10 repelling beads joined by 13 springs into two beads bridged by strands of 1, 2, 2, 4 and 4 springs

Classical beads a to j move in a plane. Each of the springs ab, ag, bc, cd, ce, cf, cj, de, df, dg, dh, hi, ij has the energy r²/2, and each of the 45 pairs of beads adds 1/r, r being their distance. Springs can cross. Enclose the lowest energy E₀.

Bounds are rounded outwards (lower ones down, upper ones up), the best c down, and energies in other dimensions up. Unless stated otherwise, gaps come from the printed bounds.

For any w > 0, 1/r ≥ m(w) − wr²/2 with m = (3/2)w^(1/3), and equality at w = 1/r³. Giving each pair a weight w leaves Σ m(w) plus a quadratic form in the positions, with the matrix Ω = L − L(w), where L is the springs' graph Laplacian and L(w) that of the weights. So Ω ⪰ 0 proves E₀ ≥ Σ m(w).

Equal weights. The degrees are 2, 2, 5, 5, 2, 2, 2, 2, 2, 2, and det(λ − L) = λ(λ − 2)²(λ² − 4λ + 2)(λ² − 8λ + 10)(λ³ − 10λ² + 28λ − 20). Its lowest nonzero root, 0.58579, must cover the eigenvalue 10w of L(w), so w = 0.05857 (rounded down) and E₀ ≥ 26.21.

Paths. There are 13, 21, 10, 1 pairs at graph distances D = 1, 2, 3, 4. Try w = c/D³. By Cauchy–Schwarz a pair's r² is at most D times the sum of r² along a shortest path, so it loads each spring there by c/D², shared equally among such paths. The loads, divided by c, are
bc cj dg dh: 1 + 5/4 + 4/9 + (1/2)/16 = 2.7257
cd: 1 + 4/4 + 2/9 = 2.2222
ab ag hi ij: 1 + 2/4 + 2/9 + (1/2)/16 = 1.7535
ce cf de df: 1 + (5/2)/4 + 1/9 = 1.7361
Loads up to 1 keep Ω ⪰ 0, so c ≈ 0.3669. The unrounded c gives m ≈ 1.0738, 0.5369, 0.3579, 0.2685 and E₀ ≥ 29.08. Testing Ω directly allows c = 0.4769, for 31.73.

Free weights. E is convex in the Gram matrix of the beads, so its minimum in 9 dimensions is easy to find, and its unrounded distances give the best w, here rounded down.
pairs | D | r | w | m | r in 2D
ab ag hi ij | 1 | 1.233 | 0.533 | 1.2162 | 1.32
bc cj dg dh | 1 | 1.549 | 0.269 | 0.9683 | 1.65
cd | 1 | 1.151 | 0.655 | 1.3027 | 1.43
ce cf de df | 1 | 1.212 | 0.561 | 1.2371 | 0.98
ac ad ci di | 2 | 2.399 | 0.0724 | 0.6252 | 2.51
bd cg ch dj | 2 | 2.126 | 0.104 | 0.7054 | 2.39
be bf eg eh ej fg fh fj | 2 | 2.237 | 0.0892 | 0.6702 | 1.41–2.52
bg hj | 2 | 1.842 | 0.159 | 0.8126 | 2.10
bj gh | 2 | 2.803 | 0.0454 | 0.5351 | 3.23
ef | 2 | 1.675 | 0.212 | 0.8944 | 1.35
ae af ei fi | 3 | 2.774 | 0.0468 | 0.5406 | 1.73–3.09
ah aj bi gi | 3 | 3.694 | 0.0198 | 0.4058 | 4.16
bh gj | 3 | 3.354 | 0.0265 | 0.4472 | 3.85
ai | 4 | 4.328 | 0.0123 | 0.3463 | 4.82
Ω has the diagonal 0.644, 0.665, 2.332, 2.332, 0.216, 0.216, 0.665, 0.665, 0.644, 0.665, and exact elimination finds only the positive pivots 0.644, 0.326, 0.912, 2.25, 0.01, 0.006, 0.004, 0.007, 0.007. So E₀ ≥ 34.28. Weights of 14 digits (<0.01 s) give 34.30, and with the best of 150 descents in 2D,
34.30 ≤ E₀ ≤ 35.59.

Relative to the upper bound, the gap is 26% with equal weights, 18% with paths, 11% with the best c and 3.6% with free weights. The relaxed optimum spans 4 dimensions (numerically), with Σx² = 17.2, 4.06, 2.91, 1.40 along its principal axes. The trial has Σx² = 23.0, 5.42. Of the gap, from unrounded values, 1.1% is the quadratic form Ω, and the tangents lose 98.9%, led by the rows of be (43.2%), ae (17.6%) and ce (15.8%). The best energies found in 1D (41.40) and in 3D (34.43) obey the same bound.